Anisotropic two-photon Rabi model: bounds on ⟨σz⟩

A doublet (σz = ±1, σ₊ = σ₋† = |↑⟩⟨↓|) couples to an untruncated oscillator a. In units of a's quantum,
H = a†a + 0.1σz + 0.1(a²σ₊ + a†²σ₋) + 0.2(a†²σ₊ + a²σ₋).
Enclose ⟨σz⟩ in the lowest of the states that H connects to |0,↓⟩ (no quanta).

Bounds are rounded outwards (lower ones down, upper ones up), and pivots are rounded down. Widths come from the printed numbers.

a²σ₊ annihilates |0,↓⟩, and a†²σ₊ and a†²σ₋ alternately generate |0,↓⟩, |2,↑⟩, |4,↓⟩, |6,↑⟩, |8,↓⟩, …. In this chain d(n) = ⟨n|H|n⟩ and β(n) = ⟨n−1|H|n⟩², counting sites from 0.
|4j,↓⟩: d(2j) = 4j − 0.1, β(2j) = 0.01(4j)(4j−1).
|4j+2,↑⟩: d(2j+1) = (4j+2) + 0.1 = 4j + 2.1, β(2j+1) = 0.04(4j+2)(4j+1).
Thus d = −0.1, 2.1, 3.9, 6.1, 7.9, 10.1, 11.9, 14.1, … and β = 0, 0.08, 0.12, 1.2, 0.56, 3.6, 1.32, 7.28, ….

The lowest state is a trial state for H + εσz, whose lowest level therefore obeys E(ε) ≤ E(0) + ε⟨σz⟩. So E(0) is needed from above, and E(±ε) from below. The state ψ = (100, −13, 1) has Σψ² = 10170 and Σdψ² = −1000 + 354.9 + 3.9 = −641.2, and the links subtract 2(1300√0.08 + 13√0.12) ≥ 744.3, so ⟨H⟩ ≤ (−641.2 − 744.3)/10170 ≤ −0.1362. Its own value of σz, (−10000 + 169 − 1)/10170 ≈ −0.967, is no bound.

For ε = 0.05, d(2j) = 4j − 0.15 and d(2j+1) = 4j + 2.15. For any weight q > 0, a link can lower the energy by at most qψ(n)² + (β/q)ψ(n−1)², by a completed square. So H ≥ diag R, with R(n) = d(n) − q(n) − β(n+1)/q(n+1) and q(0) = 0. The weights q(2j) = 0.8(4j) and q(2j+1) = 0.8(4j+2) give
R(2j) = 4j − 0.15 − 0.8(4j) − 0.05(4j+1) = 0.6j − 0.2,
R(2j+1) = 4j + 2.15 − 0.8(4j+2) − 0.0125(4j+3) = 0.75j + 0.5125.
Beyond site 3, R(n) ≥ R(4) = 1 ≥ x = −0.1849, so there the pivots of H − x, eliminated inwards by p(n) = d(n) − x − β(n+1)/p(n+1), are at least q(n). From q(4) = 6.4, rounding down:
p(3): 6.3349 − 0.56/6.4 → 6.2474
p(2): 4.0349 − 1.2/6.2474 → 3.8428
p(1): 2.3349 − 0.12/3.8428 → 2.3036
p(0): 0.0349 − 0.08/2.3036 → 0.0001
All are positive, so E(0.05) ≥ −0.1849.

For ε = −0.05, d(2j) = 4j − 0.05 and d(2j+1) = 4j + 2.05. The same q gives R(2j) = 0.6j − 0.1 and R(2j+1) = 0.75j + 0.4125. Beyond site 3, R(n) ≥ R(4) = 1.1 ≥ x = −0.0881, and from q(4) = 6.4:
p(3): 6.1381 − 0.56/6.4 → 6.0506
p(2): 4.0381 − 1.2/6.0506 → 3.8397
p(1): 2.1381 − 0.12/3.8397 → 2.1068
p(0): 0.0381 − 0.08/2.1068 → 0.0001
So E(−0.05) ≥ −0.0881.

Hence ⟨σz⟩ ≥ (−0.1849 + 0.1362)/0.05 = −0.974 and ⟨σz⟩ ≤ (−0.1362 + 0.0881)/0.05 = −0.962. With more digits in the energies:
last site kept | ε | lower | upper | width/range of σz
1 | ±0.1 | −0.977 | −0.958 | 0.0095
1 | ±0.01 | −1.03 | −0.90 | 0.065
1 | ±0.001 | −1.57 | −0.36 | 0.61
3 | ±0.1 | −0.9703 | −0.9645 | 0.0029
3 | ±0.01 | −0.96794 | −0.96729 | 3.3e-4
3 | ±0.001 | −0.96802 | −0.96723 | 4.0e-4
5 | ±0.1 | −0.9703 | −0.9645 | 0.0029
5 | ±0.01 | −0.96791 | −0.96733 | 2.9e-4
5 | ±0.001 | −0.967651 | −0.967593 | 2.9e-5

The curvature −E″(0) ≈ 0.057 adds about 0.057|ε| to the width at small ε, while errors in the energies are divided by |ε|. From the row with last site 5 and ε = ±0.001, −0.967651 ≤ ⟨σz⟩ ≤ −0.967593.